Rydberg blockade on an 8×5 array, at detuning Δ = 4

40 atoms sit on a square grid of spacing 1:
  1  2  3  4  5
  6  7  8  9 10
 11 12 13 14 15
 16 17 18 19 20
 21 22 23 24 25
 26 27 28 29 30
 31 32 33 34 35
 36 37 38 39 40
A radius of 2.1 blockades 177 pairs. No such pair may be doubly excited. In units of half the Rabi frequency, H = −Σ σˣᵢ − Δk on the allowed configurations, where k counts excited atoms and Δ = 4. Bound the lowest energy E₀.

Bounds, including those on Hψ/ψ, ⟨k⟩ and the cliques' levels, are rounded outwards (lower ones down, upper ones up). Widths come from the printed bounds.

Keeping the blockade only inside the cliques {1,6}, {2,3,4,8}, {5,9,10,15}, {7,11,12,13,17}, {14,18,19,20,24}, {16,21,22,26}, {23,27,28,29,33}, {25,30,35}, {31,32,36,37}, {34,38,39,40} enlarges the space, which can only lower the energy. Each clique is then a superatom whose drive grows as √size, with lowest level −(4 + √(16 + 4×5))/2 = −5, −(4 + √(16 + 4×4))/2 > −4.829, −(4 + √(16 + 4×3))/2 > −4.646 and −(4 + √(16 + 4×2))/2 > −4.45, so E₀ ≥ −3×5 − 5×4.829 − 4.646 − 4.45 = −48.241.

Off-diagonal elements are ≤ 0, so E₀ ≥ min Hψ/ψ for any ψ > 0 (Barta). The N(k) configurations with k excitations leave at most F(k) atoms free to be excited. Take ψ = 1.1ᵏ. Then Hψ/ψ (last column) is lowest for an excited set that leaves the most free:
k | N | such a set | F | −k/1.1 − 4k − 1.1F ≥
0 | 1 | {} | 40 | −44
1 | 40 | {1} | 34 | −42.31
2 | 603 | {1,5} | 29 | −41.72
3 | 4380 | {1,5,8} | 24 | −41.13
4 | 16,327 | {1,5,8,16} | 19 | −40.54
5 | 30,850 | {1,5,8,16,20} | 14 | −39.95
6 | 27,478 | {1,4,12,15,21,36} | 9 | −39.36
7 | 9938 | {1,4,12,21,33,36,40} | 5 | −39.87
8 | 1076 | {1,4,12,15,21,24,33,36} | 1 | −40.38
9 | 6 | {1,4,12,15,21,24,33,36,40} | 0 | −44.19
So this ψ gives E₀ ≥ −44.19. From above, ψ = 80ᵏ weights the rows by N×6400ᵏ, mostly k = 8 (2.726%) and k = 9 (97.270%). The unrounded weights give ⟨k⟩ ≥ 8.972, so E₀ ≤ −(4 + 2/80)⟨k⟩ ≤ −36.11.

Now let ψ be any function of k. Barta gives E₀ ≥ −40.28 if every ratio r(k) = ψ(k+1)/ψ(k) has F(k)r(k) ≤ 40.28 − 4k − k/r(k−1). Rounding each down:
  r(0) = 40.28/40 → 1.007
  r(1) = (40.28 − 4 − 1/1.007)/34 → 1.037
  r(2) = (40.28 − 8 − 2/1.037)/29 → 1.046
  r(3) = (40.28 − 12 − 3/1.046)/24 → 1.058
  r(4) = (40.28 − 16 − 4/1.058)/19 → 1.078
  r(5) = (40.28 − 20 − 5/1.078)/14 → 1.117
  r(6) = (40.28 − 24 − 6/1.117)/9 → 1.212
  r(7) = (40.28 − 28 − 7/1.212)/5 → 1.3
  r(8) = (40.28 − 32 − 8/1.3)/1 → 2.126
and finally 40.28 − 36 − 9/2.126 ≈ 0.047 ≥ 0. This is a tridiagonal eigenproblem with squared off-diagonals (k+1)F(k) = 40, 68, 87, 96, 95, 84, 63, 40, 9. Rayleigh's upper bound replaces F(k) by its mean (k+1)N(k+1)/N(k), giving 40, 2²×603/40 ≈ 60.3, 3²×4380/603 ≈ 65.4, 4²×16327/4380 ≈ 59.6, 5²×30850/16327 ≈ 47.2, 6²×27478/30850 ≈ 32.1, 7²×9938/27478 ≈ 17.7, 8²×1076/9938 ≈ 6.93, 9²×6/1076 ≈ 0.452.

Or each excited atom brings its own factor:
atoms | neighbours | factor | true occupation ≈
1, 5, 36, 40 | 1: {2,3,6,7,11} | 1.92 | 0.51
2, 4, 37, 39 | 2: {1,3,4,6,7,8,12} | 1.04 | 0.03
6, 10, 31, 35 | 6: {1,2,7,8,11,12,16} | 1.03 | 0.41
3, 38 | 3: {1,2,4,5,7,8,9,13} | 1 | 0.41
11, 15, 26, 30 | 11: {1,6,7,12,13,16,17,21} | 1.01 | 0.03
16, 20, 21, 25 | 16: {6,11,12,17,18,21,22,26} | 1.42 | 0.44
7, 9, 32, 34 | 7: {1,2,3,6,8,9,11,12,13,17} | 0.37 | 0.0002
8, 33 | 8: {2,3,4,6,7,9,10,12,13,14,18} | 1.67 | 0.47
12, 14, 27, 29 | 12: {2,6,7,8,11,13,14,16,17,18,22} | 0.94 | 0.03
17, 19, 22, 24 | 17: {7,11,12,13,16,18,19,21,22,23,27} | 0.94 | 0.03
13, 28 | 13: {3,7,8,9,11,12,14,15,17,18,19,23} | 0.35 | 0.0002
18, 23 | 18: {8,12,13,14,16,17,19,20,22,23,24,28} | 1.07 | 0.41
Of the 90,699 configurations, none is worse than the first of these three:
  {4,6,13,20,21,28,35,37} excited, none free: −32 − 2/1.04 − 2/1.03 − 2/0.35 − 2/1.42 ≥ −42.988
  {2,9,11,20,23,26,34,37} excited, none free: −32 − 2/1.04 − 2/0.37 − 2/1.01 − 1/1.42 − 1/1.07 ≥ −42.948
  {1,5,8,16,19,27,30,36,39} excited, none free: −36 − 3/1.92 − 1/1.67 − 1/1.42 − 2/0.94 − 1/1.01 − 1/1.04 ≥ −42.945
So E₀ ≥ −42.988, against −44.19 with one factor.

Barta's and Rayleigh's bounds, each optimized separately, with parameters counted after symmetry and widths relative to the 2.1413 that driving provably gains below −36:
  ψ(k), from the two tridiagonal eigenvalues (9 parameters): [−40.2708, −36.1479], 193%
  a factor per excited atom (12 parameters, 0.6 s): [−42.9279, −36.1149], 318%
  × a function of k (20 parameters, 3 s): [−39.7057, −37.7139], 93%
  × a factor per free atom (32 parameters, 4 s): [−38.5041, −38.1064], 19%
  × pair factors at distance 2 in the blockade graph (103 parameters, 27 s): [−38.2710, −38.1268], 6.7%
  eigenvector (all 90,699 configurations, 0.8 s): [−38.1414, −38.1413]

Eigenvectors also give E₀ ≥ −36.0224 at Δ = 3.75 and −40.2746 at 4.25. By concavity in Δ, the ground state's ⟨k⟩ lies between 4(38.1413 − 36.0224) = 8.4756 and 4(40.2746 − 38.1413) = 8.5332. So a measurement finds one of the 6 maximum independent sets with probability ≥ ⟨k⟩ − 8 ≥ 0.4756 (numerically 0.60).